Rydberg blockade on an 8-site fragment of the face-centred cubic lattice, at detuning Δ = 6

Among 8 atoms, the blockaded pairs are 1–2, 1–3, 2–3, 3–4, 3–6, 5–6, 6–7, 6–8, 7–8. No such pair may be doubly excited. In units of half the Rabi frequency, H = −Σ σˣᵢ − Δk on the allowed configurations, where k counts excited atoms and Δ = 6. Bound the lowest energy E₀.

Bounds, including those on Hψ/ψ, ⟨k⟩ and the cliques' levels, are rounded outwards (lower ones down, upper ones up). Widths come from the printed bounds.

Keeping the blockade only inside the cliques {1,2,3}, {4}, {5}, {6,7,8} enlarges the space, which can only lower the energy. Each clique is then a superatom whose drive grows as √size, with lowest level −(6 + √(36 + 4×3))/2 > −6.465 and −(6 + √(36 + 4×1))/2 > −6.163, so E₀ ≥ −2×6.465 − 2×6.163 = −25.256.

Off-diagonal elements are ≤ 0, so E₀ ≥ min Hψ/ψ for any ψ > 0 (Barta). The N(k) configurations with k excitations leave at most F(k) atoms free to be excited. Take ψ = 3.1ᵏ. Then Hψ/ψ (last column) is lowest for an excited set that leaves the most free:
k | N | such a set | its free atoms | F | −k/3.1 − 6k − 3.1F ≥
0 | 1 | {} | {1…8} | 8 | −24.8
1 | 8 | {4} | {1,2,5,6,7,8} | 6 | −24.93
2 | 19 | {1,4} | {5,6,7,8} | 4 | −25.05
3 | 16 | {1,4,5} | {7,8} | 2 | −25.17
4 | 4 | {1,4,5,7} | {} | 0 | −25.3
So this ψ gives E₀ ≥ −25.30. From above, ψ = 6ᵏ weights the rows by N×36ᵏ, mostly k = 3 (10.0%) and k = 4 (89.7%). The unrounded weights give ⟨k⟩ ≥ 3.893, so E₀ ≤ −(6 + 2/6)⟨k⟩ ≤ −24.65.

Now let ψ be any function of k. Barta gives E₀ ≥ −25.27 if every ratio r(k) = ψ(k+1)/ψ(k) has F(k)r(k) ≤ 25.27 − 6k − k/r(k−1). Rounding each down:
  r(0) = 25.27/8 → 3.158
  r(1) = (25.27 − 6 − 1/3.158)/6 → 3.158
  r(2) = (25.27 − 12 − 2/3.158)/4 → 3.159
  r(3) = (25.27 − 18 − 3/3.159)/2 → 3.16
and finally 25.27 − 24 − 4/3.16 ≈ 0.0042 ≥ 0. This is a tridiagonal eigenproblem with squared off-diagonals (k+1)F(k) = 8, 12, 12, 8. Rayleigh's upper bound replaces F(k) by its mean (k+1)N(k+1)/N(k), giving 8, 2²×19/8 ≈ 9.50, 3²×16/19 ≈ 7.58, 4²×4/16 ≈ 4.00.

Or each excited atom brings its own factor:
atoms | neighbours | factor | true occupation ≈
4, 5 | 4: {3} | 6.01 | 0.97
1, 2, 7, 8 | 1: {2,3} | 3.16 | 0.48
3, 6 | 3: {1,2,4,6} | 0.15 | <0.0001
Of the 48 configurations, none is worse than the first of these three:
  {3,5} excited, {7,8} free: −12 − 1/0.15 − 1/6.01 − 2×3.16 ≥ −25.154
  {1,4,6} excited, none free: −18 − 1/3.16 − 1/6.01 − 1/0.15 ≥ −25.150
  {3} excited, {5,7,8} free: −6 − 1/0.15 − 6.01 − 2×3.16 ≥ −24.997
So E₀ ≥ −25.154, against −25.30 with one factor.

Barta's and Rayleigh's bounds, each optimized separately, with parameters counted after symmetry and widths relative to the 0.958187 that driving provably gains below −24:
  ψ(k), from the two tridiagonal eigenvalues (4 parameters): [−25.2665, −24.6624], 63%
  a factor per excited atom (3 parameters): [−24.9660, −24.9581], 0.82%
  × a function of k (6 parameters): [−24.95898, −24.95818], 0.083%
  × a factor per free atom (7 parameters): [−24.958194, −24.958187], <0.001%
  × second-neighbour pair factors (10 parameters): [−24.958190, −24.958187], <0.001%
  eigenvector (all 48 configurations): [−24.958188, −24.958187]

Eigenvectors also give E₀ ≥ −23.9964 at Δ = 5.75 and −25.9228 at 6.25. By concavity in Δ, the ground state's ⟨k⟩ lies between 4(24.958187 − 23.9964) = 3.847148 and 4(25.9228 − 24.958187) = 3.858452. So a measurement finds one of the 4 maximum independent sets with probability ≥ ⟨k⟩ − 3 ≥ 0.847148 (numerically 0.86).